Which solvable potential comes closest to the Hellmann pseudopotential?

In the continuum in three dimensions, H = −½∇² + V(r) in atomic units, with V(r) = −1/r + 20e^(−0.1r)/r. With n radial nodes, bound the levels (n = 1, ℓ = 2), (n = 0, ℓ = 4), (n = 3, ℓ = 0) and (n = 0, ℓ = 6) by pointwise comparison with solvable potentials. Errors, in brackets, are relative to the binding energy.

Bounds are rounded outwards (lower ones down, upper ones up). Errors and the gap come from the printed numbers.

Let U be V plus the centrifugal term. If U − W ≥ c everywhere, min–max puts each level above c plus W's level, and U − W ≤ c puts it below. Each c is proved in interval arithmetic, for rounded parameters. Only some of the forms tried are listed. On each side the last is the best, leaving aside any that barely improves on a simpler one. Errors are measured from the middle of the node count's interval.

For n = 1, ℓ = 2, U = −1/r + 20e^(−0.1r)/r + 3/r², and a validated node count gives −0.009960 < E < −0.009959.
- The Coulomb form, W = ½[s(s − 1)/r² − b/r], has the level ½[−b²/(2n + 2s)²]. With s = 3 and b = 0.621: W = 3/r² − 0.3105/r and U − W ≥ −0.011138, tightest at r ≈ 52. Adding ½[−(0.621/8)²] ≈ −0.003013 gives E ≥ −0.01416 (42%).
- The Morse form, W = ½[α²b²(e^(−2α(r − s)) − 2e^(−α(r − s)))], has the level ½[−α²(b − n − ½)²] if b > n + ½, on the whole line, which only lowers it. With α = 0.043, s = 49.9 and b = 2.99: W = 0.00826512245[e^(−0.086(r − 49.9)) − 2e^(−0.043(r − 49.9))] and U − W ≥ −0.008057, tightest at r ≈ 42 and 84. Adding ½[−(0.043·1.49)²] ≈ −0.002052 gives E ≥ −0.01011 (1.5%).
- From below, the search found no gain from moving s away from 3 in the Coulomb form.
- Kratzer, with s = 15.2 and b = 7.63: W = 107.92/r² − 3.815/r and U − W ≤ 0.019068, tightest at r ≈ 71. Adding ½[−(7.63/32.4)²] ≈ −0.027729 gives E ≤ −0.00866 (13%).
- The Eckart form, W = ½[s(s − 1)α²/sinh²(αr) − bα coth(αr)], has the level ½[−b²/(2n + 2s)² − α²(n + s)²] if b > 2α(n + s)². With α = 0.0087, s = 15.9 and b = 9.51: W = 0.00896585895/sinh²(0.0087r) − 0.0413685 coth(0.0087r) and U − W ≤ 0.041369, tightest at r ≈ 17, 66 and ∞. Adding ½[−(9.51/33.8)² − 0.14703²] ≈ −0.050391 gives E ≤ −0.00902 (9.4%).
The gap is 11%. This is how far the two best curves lie from U:
r | 36 | 47 | 79 | 95 | 110
probability inside r | 2% | 15% | 49% | 85% | 97%
Morse, below | 0.00051 | 0.00013 | 0.00003 | 0.00009 | 0.00042
Eckart, above | 0.00375 | 0.00140 | 0.00032 | 0.00109 | 0.00180

For n = 0, ℓ = 4, U = −1/r + 20e^(−0.1r)/r + 10/r², and a validated node count gives −0.0113387 < E < −0.0113386.
- Coulomb, with s = 5 and b = 0.914: W = 10/r² − 0.457/r and U − W ≥ −0.00839, tightest at r ≈ 55. Adding ½[−(0.914/10)²] ≈ −0.00418 gives E ≥ −0.0126 (11%).
- Morse, with α = 0.046, s = 53.3 and b = 2.2: W = 0.00512072[e^(−0.092(r − 53.3)) − 2e^(−0.046(r − 53.3))] and U − W ≥ −0.008338, tightest at r ≈ 46 and 71. Adding ½[−(0.046·1.7)²] ≈ −0.0030576 gives E ≥ −0.011396 (0.51%).
- Kratzer, with s = 16.1 and b = 8.68: W = 121.555/r² − 4.34/r and U − W ≤ 0.02551, tightest at r ≈ 16 and 61. Adding ½[−(8.68/32.2)²] ≈ −0.036333 gives E ≤ −0.01082 (4.6%).
- Eckart, with α = 0.011, s = 17.2 and b = 11.6: W = 0.01685772/sinh²(0.011r) − 0.0638 coth(0.011r) and U − W ≤ 0.063803, tightest at r ≈ 55 and ∞. Adding ½[−(11.6/34.4)² − 0.1892²] ≈ −0.074753 gives E ≤ −0.01095 (3.4%).

For n = 3, ℓ = 0, U = −1/r + 20e^(−0.1r)/r, and a validated node count gives −0.006381 < E < −0.006380.
- Morse, with α = 0.033, s = 50.9 and b = 4.72: W = 0.0121305888[e^(−0.066(r − 50.9)) − 2e^(−0.033(r − 50.9))] and U − W ≥ −0.005991, tightest at r ≈ 41 and 120. Adding ½[−(0.033·1.22)²] ≈ −0.000810 gives E ≥ −0.00681 (6.7%).
- Kratzer, with s = 13.9 and b = 5.04: W = 89.655/r² − 2.52/r and U − W ≤ 0.006444, tightest at r ≈ 12 and 120. Adding ½[−(5.04/33.8)²] ≈ −0.011117 gives E ≤ −0.00467 (27%).
- Eckart, with α = 0.0045, s = 14.4 and b = 6.17: W = 0.00195372/sinh²(0.0045r) − 0.0138825 coth(0.0045r) and U − W ≤ 0.013895, tightest at r ≈ 100 and ∞. Adding ½[−(6.17/34.8)² − 0.0783²] ≈ −0.018783 gives E ≤ −0.00488 (24%).

For n = 0, ℓ = 6, U = −1/r + 20e^(−0.1r)/r + 21/r², and a validated node count gives −0.0085669 < E < −0.0085668.
- Coulomb, with s = 7 and b = 1.53: W = 21/r² − 0.765/r and U − W ≥ −0.003154, tightest at r ≈ 64. Adding ½[−(1.53/14)²] ≈ −0.005972 gives E ≥ −0.00913 (6.6%).
- Morse, with α = 0.04, s = 61.4 and b = 2.02: W = 0.00326432[e^(−0.08(r − 61.4)) − 2e^(−0.04(r − 61.4))] and U − W ≥ −0.0067697, tightest at r ≈ 55 and 81. Adding ½[−(0.04·1.52)²] ≈ −0.00184832 gives E ≥ −0.008619 (0.61%).
- Kratzer, with s = 16.4 and b = 7.69: W = 126.28/r² − 3.845/r and U − W ≤ 0.019419, tightest at r ≈ 71. Adding ½[−(7.69/32.8)²] ≈ −0.027484 gives E ≤ −0.00806 (5.9%).
- Eckart, with α = 0.0086, s = 17 and b = 9.33: W = 0.01005856/sinh²(0.0086r) − 0.040119 coth(0.0086r) and U − W ≤ 0.040139, tightest at r ≈ 68 and ∞. Adding ½[−(9.33/34)² − 0.1462²] ≈ −0.048338 gives E ≤ −0.00819 (4.4%).

By these comparisons, the step from (n = 0, ℓ = 4) up to (n = 1, ℓ = 2) is between 0.0008 and 0.0024, which proves their order.